Relaxation rate of a kinetically constrained spin chain

In equilibrium the sites of an infinite chain independently hold 0 or 1, with probabilities 1/3 and 2/3. Site i is redrawn at rate 1 in the surroundings 0·10, 0·11, 1·01, 1·10, 1·11 (the dot is site i), and is frozen otherwise. Bound the generator's gap Δ.

All bounds are rounded outwards (lower ones down, upper ones up). The percentage width comes from the printed bounds, as does the percentage after “at least”, which is rounded down.

Minus the generator is H = Σhᵢ, where hᵢ = g(1 − average over site i), and the rate g depends on the context, which is written with a dot for that site. A site with 11 on its right is always mobile, so that string can spread to free any site, and only constants are invariant.

On 2 free sites (in parentheses) between fixed ones, the nonzero blocks of H are
0(00,01,10,11)10 (and 1 more with this spectrum): [[2,−2,0,0], [−1,3,0,−2], [0,0,2,−2], [0,−1,−1,2]]/3, characteristic polynomial x(x − 1)(3x² − 6x + 2), eigenvalues 0, (3 − √3)/3, 1, (3 + √3)/3
0(01,11)00 (and 1 more with this spectrum): [[2,−2], [−1,1]]/3, eigenvalues 0, 1
0(01,10,11)01 (and 1 more with this spectrum): [[2,0,−2], [0,2,−2], [−1,−1,2]]/3, eigenvalues 0, 2/3, 4/3
1(00,01,10,11)10 (and 1 more with this spectrum): [[4,−2,−2,0], [−1,3,0,−2], [−1,0,3,−2], [0,−1,−1,2]]/3, eigenvalues 0, 1 (×2), 2

On 3 free sites, the slowest blocks of H are
0(000,001,010,011,100,101,110,111)10 (and 1 more with this spectrum): [[2,−2,0,0,0,0,0,0], [−1,3,0,−2,0,0,0,0], [0,0,4,−2,0,0,−2,0], [0,−1,−1,4,0,0,0,−2], [0,0,0,0,4,−2,−2,0], [0,0,0,0,−1,3,0,−2], [0,0,−1,0,−1,0,4,−2], [0,0,0,−1,0,−1,−1,3]]/3, characteristic polynomial x(x − 1)(81x⁶ − 648x⁵ + 2043x⁴ − 3216x³ + 2622x² − 1020x + 140), eigenvalues 0, 0.286, 0.742, 1, 1.23, …
0(001,011,101,111)00: [[2,−2,0,0], [−1,3,0,−2], [0,0,2,−2], [0,−1,−1,2]]/3, characteristic polynomial x(x − 1)(3x² − 6x + 2), eigenvalues 0, (3 − √3)/3, 1, (3 + √3)/3
0(001,010,011,101,110,111)01: [[2,0,−2,0,0,0], [0,4,−2,0,−2,0], [−1,−1,4,0,0,−2], [0,0,0,2,0,−2], [0,−1,0,0,3,−2], [0,0,−1,−1,−1,3]]/3, characteristic polynomial x(3x − 2)(3x − 4)²(3x² − 8x + 3), eigenvalues 0, (4 − √7)/3, 2/3, 4/3 (×2), (4 + √7)/3

A short certificate, checked exactly, is M = 0.28{h₁,h₂} + 0.72{h₂,h₃} + {h₁,h₃} + ΣᵢΣ_P aᵢ(P) Pᵢ ≥ 0, where h = ΣP, with one projector P for each context:
context | a₁, a₂, a₃ | 1 − Σa
0·10 | 0.3, 0.24, 0.42 | 0.04
0·11 | 0.09, 0.49, 0.38 | 0.04
1·01 | 1.23, −0.46, 0.19 | 0.04
1·10 | 0.05, 0.52, 0.39 | 0.04
1·11 | −0.19, 0.8, 0.35 | 0.04
The anticommutators have total weight 1 at each distance up to 2, as in H², and farther terms commute and have products ≥ 0. So the translates of M add up to at most H² − 0.04H, and Δ ≥ 0.04.

Upper bounds. A test function Σₓe^(ikx)uₓ gives Δ ≤ f/S, its Dirichlet form over its variance, per site. Below, [w] is 1 where the string w occurs and 0 elsewhere. For u = [000000] at k = 0, f sums probability × rate × |change|² over one direction of each move that contributes: 00000(1→0)1 4/2187 × 1/3 × 1. S is the Fourier sum of the covariances at all distances, and both come from unrounded values. The best few distinct bounds from each length of string, with k the best multiple of π/2 or π/3 for each u:
u | mean | covariance at distance 0, 1, … | k | S | f | Δ ≤
[0] | 1/3 | 2/9 | 0 | 2/9 | 44/243 | 22/27
[00] | 1/9 | 8/81, 2/81 | 0 | 4/27 | 20/243 | 5/9
[10] | 2/9 | 14/81, −4/81 | π | 22/81 | 56/243 | 28/33
[000] | 1/27 | 26/729, 8/729, 2/729 | 0 | 46/729 | 4/243 | 6/23
[100] | 2/27 | 50/729, −4/729, −4/729 | π/2 | 58/729 | 16/243 | 24/29
[0000] | 1/81 | 80/6561, 26/6561, 8/6561, 2/6561 | 0 | 152/6561 | 4/729 | 9/38
[00000] | 1/243 | 242/59049, 80/59049, 26/59049, 8/59049, … | 0 | 158/19683 | 4/2187 | 18/79
[000000] | 1/729 | 0.00137, 0.000455, 80/531441, 26/531441, … | 0 | 1444/531441 | 4/6561 | 81/361
Optimizing u on 2, 3, 7, 9 sites (2, 4, 64, 256 parameters, 0.5 s) gives Δ ≤ 5/9, 0.246, 0.147, 0.135 at k = 0.

Lower bounds. Let εₘ be the least nonzero level of m consecutive terms with the worst fixed boundary. Terms more than 2 apart commute, so their products are ≥ 0, and ‖h‖ ≤ 1. Squaring the block and adding its translates, as Knabe did, then gives Δ ≥ (mεₘ − 2²)/(m − 2), which no length below makes positive. More flexibly, a semidefinite program makes Σᵢⱼhᵢhⱼ/(m − |i − j|) − γΣhᵢ/m + Y⊗1 − 1⊗Y ≥ 0 on the block, where Y acts on the excited states of m − 1 terms, within each class of strings that they connect. Over all translates Y cancels and only distant products are missing, so H² ≥ γH and Δ ≥ γ.
m | largest matrix | εₘ ≥ | that boundary | unknowns in Y | γ | seconds
3 | 8 | 0.2859 | 0…10 | 32 | 0.0793 | 0.06
4 | 16 | 0.2219 | 0…10 | 156 | 0.101 | 0.1
5 | 32 | 0.1879 | 0…10 | 684 | 0.106 | 0.4
6 | 64 | 0.1676 | 0…10 | 2860 | 0.108 | 7
7 | 128 | 0.1545 | 0…10 | – | not run | 0.07
8 | 256 | 0.1454 | 0…10 | – | not run | 0.2

What mattered at m = 5. Each version of that inequality is limited by a worst block state (uncertified), whose products at distance 0, 1, … add up to about the best γ, in units of its energy. With Y = 0 it has 9, 5, 38, 35, 13% of its energy on successive terms (averaged over degenerate states), whereas Y forces equal shares.
version | % of its energy in the leading contexts | products by distance | γ
Y = 0 | 0·11: 73, 0·10: 14, 1·01: 9, 1·11: 3, the rest: 1 | 1.000, −0.753, −0.289, 0.026, 0.001 | none
no products beyond distance 2 | 0·11: 75, 0·10: 18, 1·11: 4, 1·01: 2, the rest: 1 | 1.0000, −0.9204, 0.0127 | 0.0922
full | 0·11: 77, 0·10: 18, 1·11: 3, 1·01: 1, the rest: 1 | 1.000, −0.937, 0.039, 0.004, 0.002 | 0.106

So 0.108 ≤ Δ ≤ 0.135, a width of 20% of the upper bound. The level ε₈ exceeds Δ by at least 7.7%.